Local energies for the Bose–Hubbard model on a tetrahedron

The bonds ⟨ij⟩ are 1–2, 1–3, 1–4, 2–3, 2–4, 3–4. N bosons have H = −Σ t(bᵢ†bⱼ + bⱼ†bᵢ) + Σ U nᵢ(nᵢ − 1)/2. Enclose the lowest eigenvalue E₀ for
  (a) N = 4; t = 1; U = 3
  (b) N = 4; t = 1; U = 12

Bounds are rounded outwards (lower ones down, upper ones up). Percentages come from the rounded numbers as printed.

(a) Use the symmetric wavefunction ψ of the N positions, labelled by the sites' occupations. A hop from a site with n bosons then carries a factor n. No off-diagonal element is positive, so by Perron–Frobenius some ground state is nonnegative and has every symmetry. Up to the site permutations (1 2 3 4) and (1 2), the amplitudes (with their weights) are ψ₁ on 4000 (4), ψ₂ on 3100 (48), ψ₃ on 2200 (36), ψ₄ on 2110 (144), ψ₅ on 1111 (24). The weight w counts the configurations that share an amplitude, times N!/Π nᵢ!. H is symmetric for the squared norm Σ wψ², and ⟨H⟩ = Σ wψ(Hψ)/Σ wψ². On the amplitudes, H acts as
  (Hψ)₁ = 18ψ₁ − 12ψ₂
  (Hψ)₂ = −ψ₁ + 7ψ₂ − 3ψ₃ − 6ψ₄
  (Hψ)₃ = −4ψ₂ + 6ψ₃ − 8ψ₄
  (Hψ)₄ = −2ψ₂ − 2ψ₃ − 3ψ₄ − 2ψ₅
  (Hψ)₅ = −12ψ₄
The row sums are 6, −3, −6, −9, −12, so E₀ ≥ −12 (Gershgorin).

For any positive ψ, the lowest level is a weighted average of the entry-by-entry ratios Hψ/ψ, as the overlap of ψ with that nonnegative ground state shows. So the least ratio is a lower bound (Barta), while ⟨H⟩ is an upper bound. ψ = (1, 2, 3, 3, 4) gives Hψ = (−6, −14, −14, −27, −36), with ratios of about −6, −7, −4.67, −9, −9. The least gives E₀ ≥ −9, and ⟨H⟩ = (−24 − 1344 − 1512 − 11664 − 3456)/(4 + 192 + 324 + 1296 + 384) = −90/11 ≤ −8.1818.

ψ = (2, 4, 5, 7, 10) gives Hψ = (−12, −31, −42, −59, −84), with ratios of about −6, −7.75, −8.4, −8.43, −8.4. The least gives E₀ ≥ −59/7 ≥ −8.4286, and ⟨H⟩ = (−96 − 5952 − 7560 − 59472 − 20160)/(16 + 768 + 900 + 7056 + 2400) = −4662/557 ≤ −8.3698.

ψ = (14, 30, 39, 55, 79) gives Hψ = (−108, −251, −326, −461, −660), with ratios of about −7.71, −8.37, −8.36, −8.38, −8.35. The least gives E₀ ≥ −461/55 ≥ −8.3819, and ⟨H⟩ = (−6048 − 361440 − 457704 − 3651120 − 1251360)/(784 + 43200 + 54756 + 435600 + 149784) ≤ −8.3722.

Hence −8.3819 ≤ E₀ ≤ −8.3722, a gap of 0.12% of the trial energy's depth below the best unsymmetrized configuration (at 0). Numerically (uncertified) E₀ ≈ −8.37230, so the lower bound has 99% of the slack.

(b) Now
  (Hψ)₁ = 72ψ₁ − 12ψ₂
  (Hψ)₂ = −ψ₁ + 34ψ₂ − 3ψ₃ − 6ψ₄
  (Hψ)₃ = −4ψ₂ + 24ψ₃ − 8ψ₄
  (Hψ)₄ = −2ψ₂ − 2ψ₃ + 6ψ₄ − 2ψ₅
  (Hψ)₅ = −12ψ₄
The row sums are 60, 24, 12, 0, −12, so E₀ ≥ −12.

ψ = (1, 1, 1, 1, 3) gives Hψ = (60, 24, 12, −4, −12), with ratios 60, 24, 12, −4, −4. The least gives E₀ ≥ −4, and ⟨H⟩ = (240 + 1152 + 432 − 576 − 864)/(4 + 48 + 36 + 144 + 216) = 6/7 ≤ 0.8572.

ψ = (1, 1, 2, 5, 19) gives Hψ = (60, −3, 4, −14, −60), with ratios of about 60, −3, 2, −2.8, −3.16. The least gives E₀ ≥ −60/19 ≥ −3.1579, and ⟨H⟩ = (240 − 144 + 288 − 10080 − 27360)/(4 + 48 + 144 + 3600 + 8664) = −9264/3115 ≤ −2.9739.

ψ = (1, 4, 7, 21, 83) gives Hψ = (24, −12, −16, −62, −252), with ratios of about 24, −3, −2.29, −2.95, −3.04. The least gives E₀ ≥ −252/83 ≥ −3.0362, and ⟨H⟩ = (96 − 2304 − 4032 − 187488 − 501984)/(4 + 768 + 1764 + 63504 + 165336) ≤ −3.0068.

Hence −3.0362 ≤ E₀ ≤ −3.0068, a gap of 0.98% of the trial energy's depth below the best unsymmetrized configuration (at 0). Numerically E₀ ≈ −3.0074, so the lower bound has 98% of the slack.